A sum of squares for three coupled anharmonic coordinates

(a) A particle in three dimensions has H = −∇² + V with V = x⁴ + x²z²/2 + 2z⁴ + x²y/2 + 2y² (ħ²/2m = 1). E₀ is its lowest energy. Enclose E₀ between a sum of squares and a Gaussian.
(b) As in (a), with V = x⁴ + x²z² + 2z⁴ + x²y/2 + 2y².
(c) As in (a), with V = x⁴ + 4x²z² + 2z⁴ + x²y/2 + 2y².

Bounds are rounded outwards (lower ones down, upper ones up). Gaps and percentages come from the rounded numbers as printed.

(a) For any real vector field W, H = ΣAᵢ†Aᵢ + U with Aᵢ = ∂ᵢ + Wᵢ and U = V + div W − |W|². So E₀ ≥ min U.

W = (5x/4, 5y/4, 5z/4) has div W = 15/4 and |W|² = 25x²/16 + 25y²/16 + 25z²/16, so
  U = x⁴ + x²z²/2 + 2z⁴ + x²y/2 − 25x²/16 + 7y²/16 − 25z²/16 + 15/4
    = (x² + z²/4 + y/4 − 25/32)² + (31/16)(z² − y/31 − 75/248)² + (185/496)(y + 35/74)² + 13635/4736
and E₀ ≥ 13635/4736 > 2.879.

W = (x, 4y/3, 4z/3) has div W = 11/3 and |W|² = x² + 16y²/9 + 16z²/9, so
  U = x⁴ + x²z²/2 + 2z⁴ + x²y/2 − x² + 2y²/9 − 16z²/9 + 11/3
    = (x² + z²/4 + y/4 − 1/2)² + (31/16)(z² − y/31 − 110/279)² + (44/279)(y + 7/11)² + 2719/891
and E₀ ≥ 2719/891 > 3.051.

W = (x, 4y/3 + 1/12, 4z/3) has div W = 11/3 and |W|² = x² + 16y²/9 + 16z²/9 + 2y/9 + 1/144, so
  U = x⁴ + x²z²/2 + 2z⁴ + x²y/2 − x² + 2y²/9 − 16z²/9 − 2y/9 + 527/144
    = (x² + z²/4 + y/4 − 13/24)² + (31/16)(z² − y/31 − 7/18)² + x²/12 + 44y²/279 + 3983/1296
and E₀ ≥ 3983/1296 > 3.073.

W = (6x/5, x²/5 + 7y/5, 7z/5) has div W = 4 and |W|² = x⁴/25 + 14x²y/25 + 36x²/25 + 49y²/25 + 49z²/25, so
  U = 24x⁴/25 + x²z²/2 + 2z⁴ − 3x²y/50 − 36x²/25 + y²/25 − 49z²/25 + 4
    = (24/25)(x² + 25z²/96 − y/32 − 3/4)² + (743/384)(z² + 3y/743 − 7608/18575)² + (29/743)(y − 717/1450)² + 1813/580
and E₀ ≥ 1813/580 > 3.125.

Upper bound. Let ψ² be Gaussian with variances (α, β, δ) and mean (0, y₀, 0), so that its kinetic energy is 1/(4α) + 1/(4β) + 1/(4δ). Here ⟨V⟩ = 3α² + αδ/2 + 6δ² + y₀α/2 + 2y₀² + 2β. With α = 1/3, β = 1/3, δ = 1/4 and y₀ = −1/30, E₀ ≤ (3/4 + 3/4 + 1) + (1/3 + 1/24 + 3/8 − 1/180 + 301/450) = 587/150 < 3.914.

So 3.125 ≤ E₀ ≤ 3.914, a gap of 20% of the zero-point energy. Numerically (uncertified) E₀ ≈ 3.8549. On the same scale the lower bounds 2.879, 3.051, 3.073 and 3.125 miss it by 25%, 21%, 20% and 19%, and the upper by 1.5%.

(b) W = (6x/5, 6y/5, 6z/5) has div W = 18/5 and |W|² = 36x²/25 + 36y²/25 + 36z²/25, so
  U = x⁴ + x²z² + 2z⁴ + x²y/2 − 36x²/25 + 14y²/25 − 36z²/25 + 18/5
    = (x² + z²/4 + y/4 − 18/25)² + (31/16)(z² − y/31 − 216/775)² + x²z²/2 + (384/775)(y + 21/64)² + 11511/4000
and E₀ ≥ 11511/4000 > 2.87.

W = (x, 4y/3, 4z/3) has div W = 11/3 and |W|² = x² + 16y²/9 + 16z²/9, so
  U = x⁴ + x²z² + 2z⁴ + x²y/2 − x² + 2y²/9 − 16z²/9 + 11/3
    = (x² + z²/2 + y/4 − 1/2)² + (7/4)(z² − y/14 − 23/63)² + (19/126)(y + 10/19)² + 4835/1539
and E₀ ≥ 4835/1539 > 3.14.

W = (9x/8, 11y/8 + 3/32, 11z/8) has div W = 31/8 and |W|² = 81x²/64 + 121y²/64 + 121z²/64 + 33y/128 + 9/1024, so
  U = x⁴ + x²z² + 2z⁴ + x²y/2 − 81x²/64 + 7y²/64 − 121z²/64 − 33y/128 + 3959/1024
    = (x² + z²/2 + y/4 − 81/128)² + (7/4)(z² − y/14 − 23/64)² + (17/448)(y − 7/17)² + 112571/34816
and E₀ ≥ 112571/34816 > 3.23.

Upper bound. Here ⟨V⟩ = 3α² + αδ + 6δ² + y₀α/2 + 2y₀² + 2β. With α = 1/3, β = 1/3, δ = 1/4 and y₀ = −1/30, E₀ ≤ (3/4 + 3/4 + 1) + (1/3 + 1/12 + 3/8 − 1/180 + 301/450) = 791/200 < 3.96.

So 3.23 ≤ E₀ ≤ 3.96, a gap of 19% of the zero-point energy. Numerically (uncertified) E₀ ≈ 3.903. On the same scale the lower bounds 2.87, 3.14 and 3.23 miss it by 26%, 20% and 17%, and the upper by 1.5%.

(c) W = (4x/3, 4y/3, 4z/3) has div W = 4 and |W|² = 16x²/9 + 16y²/9 + 16z²/9, so
  U = x⁴ + 4x²z² + 2z⁴ + x²y/2 − 16x²/9 + 2y²/9 − 16z²/9 + 4
    = (x² + z² + y/4 − 8/9)² + (z² − y/4 − 1/2)² + 2x²z² + (7/72)(y + 1)² + z² + 1855/648
and E₀ ≥ 1855/648 > 2.86.

W = (x, 4y/3, 4z/3) has div W = 11/3 and |W|² = x² + 16y²/9 + 16z²/9, so
  U = x⁴ + 4x²z² + 2z⁴ + x²y/2 − x² + 2y²/9 − 16z²/9 + 11/3
    = (x² + z² + y/4 − 1/2)² + (z² − y/4 − 7/18)² + 2x²z² + (7/72)(y + 2/7)² + 1847/567
and E₀ ≥ 1847/567 > 3.25.

W = (7x/6, 4y/3, 3z/2) has div W = 4 and |W|² = 49x²/36 + 16y²/9 + 9z²/4, so
  U = x⁴ + 4x²z² + 2z⁴ + x²y/2 − 49x²/36 + 2y²/9 − 9z²/4 + 4
    = (x² + 9z²/8 + y/4 − 49/72)² + (47/64)(z² − 18y/47 − 23/47)² + 7x²z²/4 + (22/423)(y + 5/8)² + 8659/2592
and E₀ ≥ 8659/2592 > 3.34.

W = (5x/4, 3x²/16 + 11y/8, 3z/2) has div W = 33/8 and |W|² = 9x⁴/256 + 33x²y/64 + 25x²/16 + 121y²/64 + 9z²/4, so
  U = 247x⁴/256 + 4x²z² + 2z⁴ − x²y/64 − 25x²/16 + 7y²/64 − 9z²/4 + 33/8
    = (247/256)(x² + 320z²/247 − 2y/247 − 200/247)² + (94/247)(z² + 5y/188 − 223/752)² + 3x²z²/2 + (41/376)(y − 5/164)² + 2269/656
and E₀ ≥ 2269/656 > 3.45.

Upper bound. Here ⟨V⟩ = 3α² + 4αδ + 6δ² + y₀α/2 + 2y₀² + 2β. With α = 1/3, β = 1/3, δ = 1/4 and y₀ = −1/30, E₀ ≤ (3/4 + 3/4 + 1) + (1/3 + 1/3 + 3/8 − 1/180 + 301/450) = 841/200 < 4.21.

So 3.45 ≤ E₀ ≤ 4.21, a gap of 18% of the zero-point energy. Numerically (uncertified) E₀ ≈ 4.144. On the same scale the lower bounds 2.86, 3.25, 3.34 and 3.45 miss it by 31%, 22%, 19% and 17%, and the upper by 1.6%.